Bounds on ground-state correlations in the spinless t–V model on the sawtooth chain at n = 3/4

Spinless fermions move on an infinite one-dimensional lattice with sites A and B in each cell. Each cell's bonds, with the far end's cell offset in brackets, are of two types:
  α (base): A–A(1), with t = 1
  β (teeth): A–B, B–A(1), with t = 1.5
Coordination numbers are 4 for A, and 2 for B.

  H = Σ_bonds [−t T_ij + V n_i n_j],

with T_ij = c†_i c_j + h.c. and n_i = c†_i c_i. Here V = 1.5. There are n = 3/4 fermions per site, or 3/2 per cell, and e is the ground-state energy per site. What can be proved about ⟨n(A0) n(B0)⟩ and ⟨n(A0)⟩ and about other local means, in any ground state averaged over the translations and point symmetries of H? Sites are named by position, so B1 is site B of cell 1.

Bounds and proved ranges are rounded outwards (lower ends down, upper ends up), and a tiny safety margin can shift even round values. Percentages and ratios come from the printed numbers.

The state's expectation values (moments) have the given density, and obey four more kinds of constraint. Minimizing and maximizing a mean over all symmetric moments that do so is a semidefinite program, whose dual certifies the range.

Positivity: ⟨O†O⟩ ≥ 0 for every O on one bond, and for all linear combinations of the following. Operators are taken from windows: those of radius 0 to 7, counted in bonds, around the site A0 hold 1, 5, 9, 13, 17, 21, 25 and 29 sites. The largest supplies c_i. That of radius 4 supplies n_i; c†_i c_j; c_i c_j; ñ_i c_j. Here a pair i, j is a bond; ñ_i = n_i − ½. Adjoints are included. Positivity is also imposed for all O on the sites A0 B0 A1 B1 A2 B2. These involve 769 moments and give e ≥ 0.4091.

Energy: a ground state lies below every trial state. Uncorrelated sites, filled at random, have energy 81/64. A Hartree–Fock state in a doubled cell (densities that differ by up to 0.65 on equivalent sites) gives e ≤ 0.4231. A matrix-product state of bond dimension 16 gives e ≤ 0.4212. So the moments' energy is held below 0.4212.

Stationarity: ⟨[H, O]⟩ = 0 for every number-conserving O. A search among O of low degree gave 19 independent equations with no new moments, raising the bound to 0.4096. An example follows.
O = c†_i c_j − h.c., with i = B1, j = A1, gives after merging equivalent terms
  −3⟨n(A1)⟩ + 3⟨n(B1)⟩ + ⟨T(A1,B1)⟩ − 1.5⟨T(A1,A2)⟩ + ⟨T(A0,B1)⟩ + 1.5⟨T(B0,B1)⟩ − 1.5⟨n(A0) T(A1,B1)⟩ − 1.5⟨n(B0) T(A1,B1)⟩ = 0.
From the best trial state's unrounded means these terms are about −1.662, 2.838, 0.154, −0.673, −0.131, −0.017, −0.275 and −0.234, which cancel to three decimals. Without stationarity, the moments found at the lowest and highest ⟨n(A0) n(B0)⟩ make it 0.07 and −0.15.

Stability: the state is a ground state of H − μN for some chemical potential μ, so ⟨O†[H − μN, O]⟩ ≥ 0. This is imposed for linear combinations of one-site operators from the window of radius 4. Since μ is unknown, they have to conserve N. For Hermitian O it is the sum rule ⟨[O, [H, O]]⟩ ≥ 0:
  O = n(A0) gives 3⟨T(A0,B0)⟩ + 2⟨T(A0,A1)⟩ ≥ 0.

The table has the proved ranges as constraints are added, and then as some are weakened again.
constraints | ⟨n(A0) n(B0)⟩ | ⟨n(A0)⟩ | seconds
single bonds and energy | 0.4999 to 0.5967 | 0.4999 to 0.8457 | <0.1
positivity and energy | 0.5006 to 0.5144 | 0.5221 to 0.5880 | 4
+ stationarity | 0.5028 to 0.5101 | 0.5360 to 0.5666 | 4
+ stability | 0.5028 to 0.5101 | 0.5360 to 0.5666 | 3
no energy ceiling | 0.4999 to 0.7501 | 0.5352 to 0.9273 | 3
no energy ceiling and no stability | 0.4999 to 0.7501 | 0.5352 to 0.9486 | 3
For ⟨n(A0) n(B0)⟩, stationarity narrows the range by 47%. With no ceiling it is 34 times as wide. For ⟨n(A0)⟩, stationarity narrows the range by 54%. With no ceiling it is 13 times as wide, and there stability cuts 5.2% of the range.

With all constraints, the proved ranges are these, beside uncertified values.
mean | bonds apart | proved range | best trial state | mean field
⟨n(A0)⟩ | 0 | 0.5360 to 0.5666 | 0.5540 | 0.5569
⟨n(B0)⟩ | 0 | 0.933 to 0.964 | 0.946 | 0.943
⟨T(A0,B0)⟩ | 1 | 0.109 to 0.181 | 0.154 | 0.162
⟨T(A0,A1)⟩ | 1 | 0.369 to 0.586 | 0.449 | 0.424
⟨T(B0,B1)⟩ | 2 | −0.041 to 0.025 | −0.012 | −0.018
⟨T(A0,B1)⟩ | 2 | −0.181 to −0.086 | −0.131 | −0.123
⟨T(A0,A2)⟩ | 2 | −0.127 to 0.029 | −0.039 | −0.038
⟨T(A0,A3)⟩ | 3 | −0.205 to 0.123 | −0.049 | −0.031
⟨n(A0) n(B0)⟩ | 1 | 0.5028 to 0.5101 | 0.5054 | 0.5048
⟨n(A0) n(A1)⟩ | 1 | 0.140 to 0.165 | 0.158 | 0.161
⟨n(A0) n(A2)⟩ | 2 | 0.332 to 0.445 | 0.405 | 0.413
⟨n(A0) n(B1)⟩ | 2 | 0.508 to 0.534 | 0.520 | 0.521
⟨n(B0) n(B1)⟩ | 2 | 0.869 to 0.929 | 0.893 | 0.888
⟨n(A0) n(A3)⟩ | 3 | 0.175 to 0.298 | 0.212 | 0.206
⟨n(A0) n(B2)⟩ | 3 | 0.504 to 0.538 | 0.524 | 0.525
⟨n(B0) n(B2)⟩ | 3 | 0.869 to 0.932 | 0.895 | 0.889

The ranges prove, for instance, ⟨n(B0)⟩ > ⟨n(A0)⟩, ⟨T(A0,A1)⟩ > ⟨T(A0,B0)⟩, ⟨n(A0) n(B0)⟩ > ⟨n(A0) n(A1)⟩ and ⟨n(A0) n(B1)⟩ > ⟨n(A0) n(A2)⟩. They exclude none of the mean-field values. The energy itself is known to 1.4% of the 0.8444 gained over the uncorrelated sites: 0.4096 ≤ e ≤ 0.4212.